Density-matrix bounds for metaboric acid (HOBO) as the O1–H bond stretches, (8e, 8o)

The model geometry is planar Cs, with these bond lengths in Å: B–O1 1.32; B–O2 1.21; O1–H 0.96. Angles: O1–B–O2 180°, H–O1–B 117°. From there O1–H is set to r = 0.8, 0.96, 1.2, 1.4, 1.6, 1.9 and 2.4 Å, the pieces moving rigidly. At each point H is the Coulomb Hamiltonian of 8 electrons in the 8 natural orbitals of a ¹A′ CASSCF/def2-SVP solution, with 7 inner orbitals (6 a′, 1 a″) kept full. This finite model is defined by its integrals in double precision, and its lower bounds say nothing about the continuum.

Orbitals at 0.96 Å (Cs labels; main atomic weights):
1 (a′): σ(B–O1); O1 2p 73%, B 2p 13%
2 (a′): σ(O1–H); O1 2p 61%, H 1s 26%
3 (a″): π(B–O2); O2 2p 79%, B 2p 18%
4 (a′): in-plane π(B–O2); O2 2p 76%, B 2p 20%
5 (a′): in-plane π*(B–O2); B 2p 64%, O2 2p 20%, non-valence 13%
6 (a″): π*(B–O); B 2p 60%, O2 2p 17%, non-valence 18%
7 (a′): σ*(O1–H); H 1s 58%, O1 2p 19%, non-valence 14%
8 (a′): σ*(B–O1); B 2s 37%, O1 2p 15%, B 2p 14%, non-valence 25%

E(r) is H's lowest singlet eigenvalue, in millihartree (mEh) from −174.944 hartree. The correlation energy will mean its depth below the restricted Hartree–Fock solution of H that is reached from Φ, the closed-shell determinant of these orbitals with most weight in that state. How do the lower bounds hold up along this path, and do MP2 or coupled cluster fall below them?

Energy bounds are rounded outwards (lower ones down, upper ones up), and MP2, CCSD and CCSD(T) energies towards E. The bounds' gaps, and the percentages that follow, come from the printed numbers.

⟨H⟩ is linear in the one- and two-electron density matrices (the moments), so its minimum under conditions that every state obeys is a lower bound, here certified in interval arithmetic. The minimizing moments are called the optimum. With annihilators a, occupations n = a†a and their total N, ⟨B†B⟩ ≥ 0 for any linear combination B of monomials aa (D), a†a† (Q) or a†a (G). For aaa (T1) or a†aa (T2), the three-electron terms cancel in ⟨B†B + BB†⟩ ≥ 0. The moments are spin-invariant, and obey the sum rules ⟨X(N − 8)⟩ = ⟨XS_z⟩ = 0 for X = 1 or a†a.

Full CI gives the trial state Ψ (¹A′), which is numerically exact, so the gaps below are the lower bounds' own slack.
r | natural occupations | weight of Φ | correlation energy | E ≤
0.8 Å | 1.99 1.99 1.97 1.96 0.04 0.03 0.01 0.01 | 0.95 | 105 | −71.435
0.96 Å | 1.99 1.98 1.97 1.96 0.04 0.03 0.02 0.01 | 0.95 | 111 | −110.769
1.2 Å | 1.98 1.97 1.97 1.96 0.04 0.04 0.03 0.02 | 0.94 | 121 | −77.720
1.4 Å | 1.98 1.97 1.96 1.93 0.07 0.04 0.03 0.02 | 0.92 | 132 | −33.533
1.6 Å | 1.98 1.97 1.96 1.86 0.14 0.04 0.03 0.02 | 0.89 | 147 | 4.861
1.9 Å | 1.98 1.96 1.95 1.68 0.33 0.04 0.04 0.02 | 0.80 | 180 | 41.599
2.4 Å | 1.98 1.96 1.95 1.33 0.67 0.05 0.04 0.02 | 0.63 | 241 | 62.103

Lower bounds, with each gap as a share of the correlation energy:
r | DQ | DQG | DQG+T1 | DQG+T1+T2
0.8 Å | −350 (265%) | −75.71 (4.1%) | −73.145 (1.6%) | −71.857 (0.40%)
0.96 Å | −494 (345%) | −115.74 (4.5%) | −112.628 (1.7%) | −111.211 (0.40%)
1.2 Å | −699 (513%) | −84.12 (5.3%) | −80.01 (1.9%) | −78.196 (0.39%)
1.4 Å | −733 (530%) | −41.53 (6.1%) | −36.36 (2.1%) | −34.044 (0.39%)
1.6 Å | −707 (484%) | −5.02 (6.7%) | 1.42 (2.3%) | 4.287 (0.39%)
1.9 Å | −670 (395%) | 28.99 (7.0%) | 37.28 (2.4%) | 40.834 (0.43%)
2.4 Å | −634 (289%) | 47.82 (5.9%) | 57.27 (2.0%) | 61.159 (0.39%)
mean seconds | 0.2 | 0.3 | 0.7 | 5.3

Next is the DQG optimum, uncertified. An eigenvalue is the least value of a condition's mean square over B with coefficients of norm 1 (– if above −10⁻⁵).
r | DQG gap | largest difference from Ψ's occupations | T1 eigenvalue | T2 eigenvalue | gap closed by T1
0.8 Å | 4.275 | 0.0030 | −0.0053 | −0.0078 | 60%
0.96 Å | 4.971 | 0.0032 | −0.0059 | −0.013 | 63%
1.2 Å | 6.40 | 0.0038 | −0.0066 | −0.019 | 64%
1.4 Å | 7.997 | 0.0055 | −0.0078 | −0.022 | 65%
1.6 Å | 9.881 | 0.011 | −0.0079 | −0.017 | 65%
1.9 Å | 12.609 | 0.018 | −0.0096 | −0.015 | 66%
2.4 Å | 14.283 | 0.022 | −0.011 | −0.015 | 66%

At 0.96 Å, Ψ has the leading weights |22220000⟩ 0.948, |22111100⟩ 0.015, |22202000⟩ 0.0096 (digits are occupations of that point's natural orbitals, in order). The DQG optimum violates T1, for example on orbitals 3 [π(B–O2)], 6 [π*(B–O)] and 7 [σ*(O1–H)]. Take B₁ = a₇↑a₆↓a₆↑ and B₂ = a₇↑a₃↓a₃↑ (braces are anticommutators).
rounded mean of | Ψ | DQG
{B₁†, B₁} = n₆↑n₆↓n₇↑ + (1−n₆↑)(1−n₆↓)(1−n₇↑) = 1 − n₆↑ − n₆↓ − n₇↑ + n₆↑n₆↓ + n₆↑n₇↑ + n₆↓n₇↑ | 0.966 | 0.979
{B₂†, B₂} = n₃↑n₃↓n₇↑ + (1−n₃↑)(1−n₃↓)(1−n₇↑) | 0.019 | 0.006
{B₁†, B₂} = [n₇↑ + (1−n₇↑)]a†₆↑a†₆↓a₃↓a₃↑ = a†₆↑a†₆↓a₃↓a₃↑ | −0.094 | −0.098
In the last column the cross term's size exceeds the Cauchy–Schwarz limit √(0.979×0.006) = 0.077. For B = B₁ + 8B₂, ⟨B†B + BB†⟩ = 0.979 + 64×0.006 − 16×0.098 = −0.205, against 0.678 in Ψ. Alone, this 2×2 block gains next to nothing.

That optimum also violates T2, for example on orbitals 2 [σ(O1–H)], 3 [π(B–O2)] and 6 [π*(B–O)]. Take B₁ = a†₂↓a₆↓a₆↑ and B₂ = a†₂↓a₃↓a₃↑.
rounded mean of | Ψ | DQG
{B₁†, B₁} = (1−n₂↓)n₆↑n₆↓ + n₂↓(1−n₆↑)(1−n₆↓) = n₂↓ − n₂↓n₆↑ − n₂↓n₆↓ + n₆↑n₆↓ | 0.966 | 0.979
{B₂†, B₂} = (1−n₂↓)n₃↑n₃↓ + n₂↓(1−n₃↑)(1−n₃↓) | 0.019 | 0.006
{B₁†, B₂} = [(1−n₂↓) + n₂↓]a†₆↑a†₆↓a₃↓a₃↑ = a†₆↑a†₆↓a₃↓a₃↑ | −0.094 | −0.098
In the last column the cross term's size exceeds the Cauchy–Schwarz limit √(0.979×0.006) = 0.077. For B = B₁ + 8B₂, ⟨B†B + BB†⟩ = 0.979 + 64×0.006 − 16×0.098 = −0.205, against 0.678 in Ψ. Alone, this 2×2 block gains next to nothing.

At 2.4 Å, where the DQG gap is largest in mEh, Ψ has the leading weights |22220000⟩ 0.630, |22202000⟩ 0.312, |21120110⟩ 0.0083. The DQG optimum violates T2, for example on orbitals 2 [π(B–O2)], 4 [σ(O1–H)], 5 [σ*(O1–H)] and 7 [π*(B–O)]. Take B₁ = a†₄↓a₇↑a₂↑ and B₂ = a†₅↓a₇↑a₂↑.
rounded mean of | Ψ | DQG
{B₁†, B₁} = n₂↑(1−n₄↓)n₇↑ + (1−n₂↑)n₄↓(1−n₇↑) = n₄↓ − n₂↑n₄↓ + n₂↑n₇↑ − n₄↓n₇↑ | 0.000 | 0.001
{B₂†, B₂} = n₂↑(1−n₅↓)n₇↑ + (1−n₂↑)n₅↓(1−n₇↑) | 0.000 | 0.000
{B₁†, B₂} = −[n₂↑n₇↑ − (1−n₂↑)(1−n₇↑)]a†₅↓a₄↓ = (1 − n₂↑ − n₇↑)a†₅↓a₄↓ | 0.000 | −0.006
In the last column B₂ has a mean square of about zero, which by Cauchy–Schwarz leaves no room for such a cross term. For B = B₁ + B₂, ⟨B†B + BB†⟩ = 0.001 + 0.000 − 2×0.006 = −0.011, against 0.000 in Ψ. Alone, this 2×2 block gives E ≥ 48.13, closing 2.2% of the gap.

That optimum also violates T1, for example on orbitals 4 [σ(O1–H)] and 5 [σ*(O1–H)]. Take B₁ = a₅↑a₄↓a₄↑ and B₂ = a₅↓a₅↑a₄↑.
rounded mean of | Ψ | DQG
{B₁†, B₁} = n₄↑n₄↓n₅↑ + (1−n₄↑)(1−n₄↓)(1−n₅↑) = 1 − n₄↑ − n₄↓ − n₅↑ + n₄↑n₄↓ + n₄↑n₅↑ + n₄↓n₅↑ | 0.003 | 0.014
{B₂†, B₂} = n₄↑n₅↑n₅↓ + (1−n₄↑)(1−n₅↑)(1−n₅↓) | 0.003 | −0.001
{B₁†, B₂} = −[n₄↑n₅↑ − (1−n₄↑)(1−n₅↑)]a†₄↓a₅↓ = (1 − n₄↑ − n₅↑)a†₄↓a₅↓ | 0.003 | 0.007
The last column's −0.001 for B₂ is already impossible, and the cross term makes it worse. For B = B₁ − 2B₂, ⟨B†B + BB†⟩ = 0.014 − 4×0.001 − 4×0.007 = −0.018, against 0.003 in Ψ. Alone, this 2×2 block gives E ≥ 48.01, closing 1.3% of the gap.

MP2, CCSD (iterated from the CISD amplitudes) and CCSD(T) are floating-point values for the same H, on the restricted Hartree–Fock solution that Φ relaxes to. A value below a lower bound is marked with the first rung that shows it. Unmarked values lie above E.
r | HOMO–LUMO gap (hartree) | MP2 | CCSD | CCSD(T)
0.8 Å | 1.02 | −55.4 | −70.66 | −71.09
0.96 Å | 1.02 | −93.1 | −109.97 | −110.41
1.2 Å | 0.91 | −56.5 | −76.80 | −77.30
1.4 Å | 0.70 | −7.7 | −32.36 | −33.04
1.6 Å | 0.55 | 38.4 | 6.58 | 5.45
1.9 Å | 0.40 | 92.9 | 44.8 | 42.02
2.4 Å | 0.27 | 141.2 | 68.2 | 59.1 < DQG+T1+T2
CCSD(T) is below this H's exact energy at 2.4 Å, by at least 61.159 − 59.1 = 2.059 mEh (0.85% of the correlation energy).

One point's lower bound and another's upper bound enclose E(2.4 Å) − E(0.96 Å), which the trial energies put at 172.872.
conditions | at least | at most | width over that
DQG | 47.82 − (−110.769) = 158.589 | 62.103 − (−115.74) = 177.843 | 11%
DQG+T1 | 57.27 − (−110.769) = 168.039 | 62.103 − (−112.628) = 174.731 | 3.9%
DQG+T1+T2 | 61.159 − (−110.769) = 171.928 | 62.103 − (−111.211) = 173.314 | 0.80%
DQG proves that 0.96 Å is the lowest of these points in this orbital space, whereas DQ cannot rule out 0.8 Å, 1.2 Å, 1.4 Å, 1.6 Å, 1.9 Å or 2.4 Å.